Certifying the spin gap of a hexagonal antiprism in the extended Hubbard model

The 12 sites have one orbital each, and the 24 bonds are 1–2–…–12, 1–3, 1–11, 1–12, 2–4, 2–12, 3–5, 4–6, 5–7, 6–8, 7–9, 8–10, 9–11 and 10–12. The Hamiltonian is H = −t Σ hᵢⱼ + U Σ nᵢ↑nᵢ↓ + V Σ (nᵢ − 1)(nⱼ − 1), where hᵢⱼ = Σσ (c†ᵢσ cⱼσ + h.c.) hops along a bond. Here t = −1, U = 4 and V = 2 on the bonds, so energies are in units of |t|.

For 12 electrons in this finite lattice model, E(S) is the lowest energy with total spin S. Which spin lies lowest, and by how much?

Bounds are rounded outwards (lower ones down, upper ones up). Gaps and ratios come from the rounded numbers.

The one-electron levels are −2 (four times), −0.732 (twice), 0 (three times), 2.732 (twice) and 4, so 12 free electrons close a shell below a gap of 0.732. The odd ring on sites 7, 8 and 9 puts the graph outside Lieb's theorem. The table has the first four of the seven possible spins.

S | multiplets | free electrons | E(S) ≤ (Lanczos vector)
0 | 226,512 | −18.93 | −13.088
1 | 382,239 | −18.20 | −12.606
2 | 196,625 | −17.46 | −12.294
3 | 44,044 | −15.46 | −10.907

The trial states suggest Δ = E(1) − E(0) ≈ 0.482, but a positive lower bound on Δ needs a lower bound on E(1) above −13.088. We minimize ⟨H⟩ over moments for which ⟨A†B⟩ is a positive semidefinite matrix, and verify the dual solution in interval arithmetic. The sector enters as ⟨A†Z⟩ = 0 for Z = Σnᵢ − 12 and the total Sᶻ − S and S⁺, which annihilate a multiplet's top state. Moments are averaged over the 24 permutations of the sites that preserve H. Rung 0 draws A and B from 1, cᵢσ, nᵢ, nᵢ↑nᵢ↓, cᵢ↑cᵢ↓ and the spins Sᵢ, and each later rung adds a family, all together with adjoints, spin-rotated images and i ↔ j.

rung | added | moments | seconds | E(0) ≥ | E(1) ≥ | Δ ≥ | Δ ≤
0 | – | 38 and 63 | 0.09 | −18.929 | −18.197 | −5.109 | 6.323
1 | nᵢ↓cᵢ↑ on the 12 sites | 50 and 87 | 0.1 | −18.929 | −18.197 | −5.109 | 6.323
2 | c†c and cc on all 66 pairs (the D, Q and G conditions) | 335 and 814 | 11 | −13.928 | −13.586 | −0.498 | 1.322
3 | Sᶻᵢcⱼ↑ + S⁻ᵢcⱼ↓ on the 24 bonds | 406 and 959 | 12 | −13.928 | −13.586 | −0.498 | 1.322
4 | nᵢcⱼ↑ on the 24 bonds | 543 and 1239 | 14 | −13.878 | −13.535 | −0.447 | 1.272
5 | c†ⱼ↓cᵢ↑cᵢ↓ on the 24 bonds | 749 and 1653 | 23 | −13.862 | −13.522 | −0.434 | 1.256

No rung proves Δ > 0: the last leaves 0.916 between the bounds on E(1), which is 1.9 times the expected gap. The differences of each rung's two lower bounds, 0.732, 0.342, 0.342, 0.343 and 0.340 from rung 1 on, are only estimates. At rung 5, a rotation-invariant mixture with only ⟨S²⟩ ≥ 2 has 749 moments and gives E(1) ≥ −13.758, a loss of 0.236. Keeping Sᶻ = 1 but dropping the condition on S⁺ gives −13.524, a loss of 0.002.

Some uncertified moments at rung 5, beside the symmetry-averaged trial states', are:

moment | S = 0, optimum | S = 0, trial | S = 1, optimum | S = 1, trial
⟨Sᶻ₁⟩ | 0.000 | 0.000 | 0.083 | 0.083
⟨h₁₂⟩ | −0.798 | −0.828 | −0.664 | −0.639
⟨h₁₃⟩ | −0.633 | −0.631 | −0.724 | −0.770
electrons per orbital at −2.000 | 1.885 | 1.903 | 1.882 | 1.904
electrons per orbital at −0.732 | 1.680 | 1.765 | 1.370 | 1.383
electrons per orbital at 0.000 | 0.326 | 0.252 | 0.531 | 0.499
electrons per orbital at 2.732 | 0.048 | 0.041 | 0.055 | 0.049

For other values of V the first rungs give these lower bounds on Δ.

V | E(0) ≤ | E(1) ≤ | difference | rung 1 | rung 2 | rung 3 | rung 4 | rung 5
0 | −9.433 | −9.028 | 0.405 | −2.207 | −1.044 | −0.647 | −0.624 | −0.539
0.5 | −10.099 | −9.674 | 0.425 | −2.769 | −0.925 | −0.651 | −0.581 | −0.506
1 | −10.890 | −10.447 | 0.443 | −3.430 | −0.806 | −0.637 | −0.544 | −0.491
4 | −28.355 | −23.168 | 5.187 | −6.167 | 0.318 | 0.342 | 0.659 | 0.743